Diffusion coefficient of an exclusion process with neighbour-dependent hopping

Each site of an infinite chain is empty (0) or holds a particle (1). Strings of adjacent sites change at these rates:
0100 ⇌ 0010: 1 both ways
0101 ⇌ 0011: 2 both ways
1100 ⇌ 1010: 4 both ways
1101 ⇌ 1011: 1 both ways
In equilibrium the sites are independent, and 0, 1 have probabilities 1/2, 1/2. Particles are conserved, so there is no gap: if nothing else is conserved, hydrodynamics predicts that a wave of small wave number k relaxes at the rate Dk². Bound the Green–Kubo coefficient D.

Bounds are rounded outwards (lower ones down, upper ones up). Percentages come from the printed bounds, and the one after “at least” is rounded down.

The density is 1/2, and the particle number's variance per site is χ = 1/4. By the Varadhan–Spohn formula, Dχ is the infimum of ΣPc(d + δG)². The sum is over the forward moves, of probability P, rate c and particle displacement d, and δG is the change in any weighted count G of local patterns. G = 0 gives Dχ ≤ (1/16) + (1/16)(2) + (1/16)(4) + (1/16) = 1/2, so D ≤ 2.

Upper bounds. Let N count a pattern, with * for any site. Scaling one count optimally removes b²/A, where b = ΣPc·d·δG and A = ΣPc·δG². For G = N(1*11) − N(11*1), the flux Pc splits by (d, δG) as (1, −1): 27/128, (1, 0): 27/128, (1, 1): 9/128, (1, 2): 1/128. The best distinct gains from a pattern of up to 4 sites that contains no 0, alone or less its mirror image:
G | b | A | D ≤
N(11) | −1/8 | 3/8 | 1.834
N(1*1) | 1/8 | 5/8 | 1.900
N(111) | −1/16 | 7/32 | 1.929
N(1*11) | −1/16 | 13/64 | 1.924
N(11*1) | 1/16 | 11/64 | 1.910
N(1*11) − N(11*1) | −1/8 | 5/16 | 1.800
Together, N(1*11) − N(11*1) and N(11) have A = [[5,1], [1,6]]/16 and b = (−1/8, −1/8). The weights −A⁻¹b = (10/29, 8/29) remove b·A⁻¹b, and give D ≤ 1.690.

Lower bounds. Take other reversible rates a, of either sign, on the same moves, such that forward minus backward rates in a window equal h(window less its last site) − h(window less its first). Then ΣPa·δG = 0 for every G, and Cauchy–Schwarz gives Dχ ≥ (ΣPad)²/Σ(Pa²/c).
With each rule padded to 4 sites, take a = 1 for 0100→0010, 1 for 0101→0011, 1 for 1100→1010, 1 for 1101→1011. Then h = [*1*], where brackets test a pattern. So Dχ ≥ (1/4)²/(11/64), and D ≥ 16/11.
With each rule padded to 6 sites, take a = 2 for 001000→000100, 3 for 001001→000101, 3 for 101000→100100, 4 for 101001→100101, 4 for 001010→000110, 3 for 001011→000111, 5 for 101010→100110, 4 for 101011→100111, 4 for 011000→010100, 5 for 011001→010101, 3 for 111000→110100, 4 for 111001→110101, 4 for 011010→010110, 3 for 011011→010111, 3 for 111010→110110, 2 for 111011→110111. Then h = 2[**1**] + [**1*1] + 2[**11*] − 2[**111] − [*1**1] − [*1*1*] + 2[*1*11] + 2[*11**] − 2[*111*] − [1**1*] + [1*1**] + 2[11*1*] − 2[111**]. So Dχ ≥ (7/8)²/(251/128), and D ≥ 392/251.

Optimizing over all patterns, or all such rates, within a window:
sites | independent choices of a | D ≥ | D ≤ | seconds
2 | – | – | 1.834 | 0.01
3 | – | – | 1.834 | <0.01
4 | 2 | 1.454 | 1.684 | <0.01
5 | – | – | 1.6814 | 0.01
6 | 4 | 1.562 | 1.6771 | 0.03
7 | – | – | 1.6766 | 0.2
8 | 10 | 1.665 | 1.6763 | 0.8
10 | 32 | 1.6737 | – | 1

So 1.6737 ≤ D ≤ 1.6763, a width of 0.16% of the upper bound. The uncorrelated estimate G = 0 is too high by at least 19%. With the same rates at other densities (a on 8 sites, G on 7):
density | bound from G = 0 | D ≥ | D ≤
1/10 | 1.360 | 1.278 | 1.279
1/4 | 1.750 | 1.530 | 1.536
3/4 | 1.750 | 1.530 | 1.536
9/10 | 1.360 | 1.278 | 1.279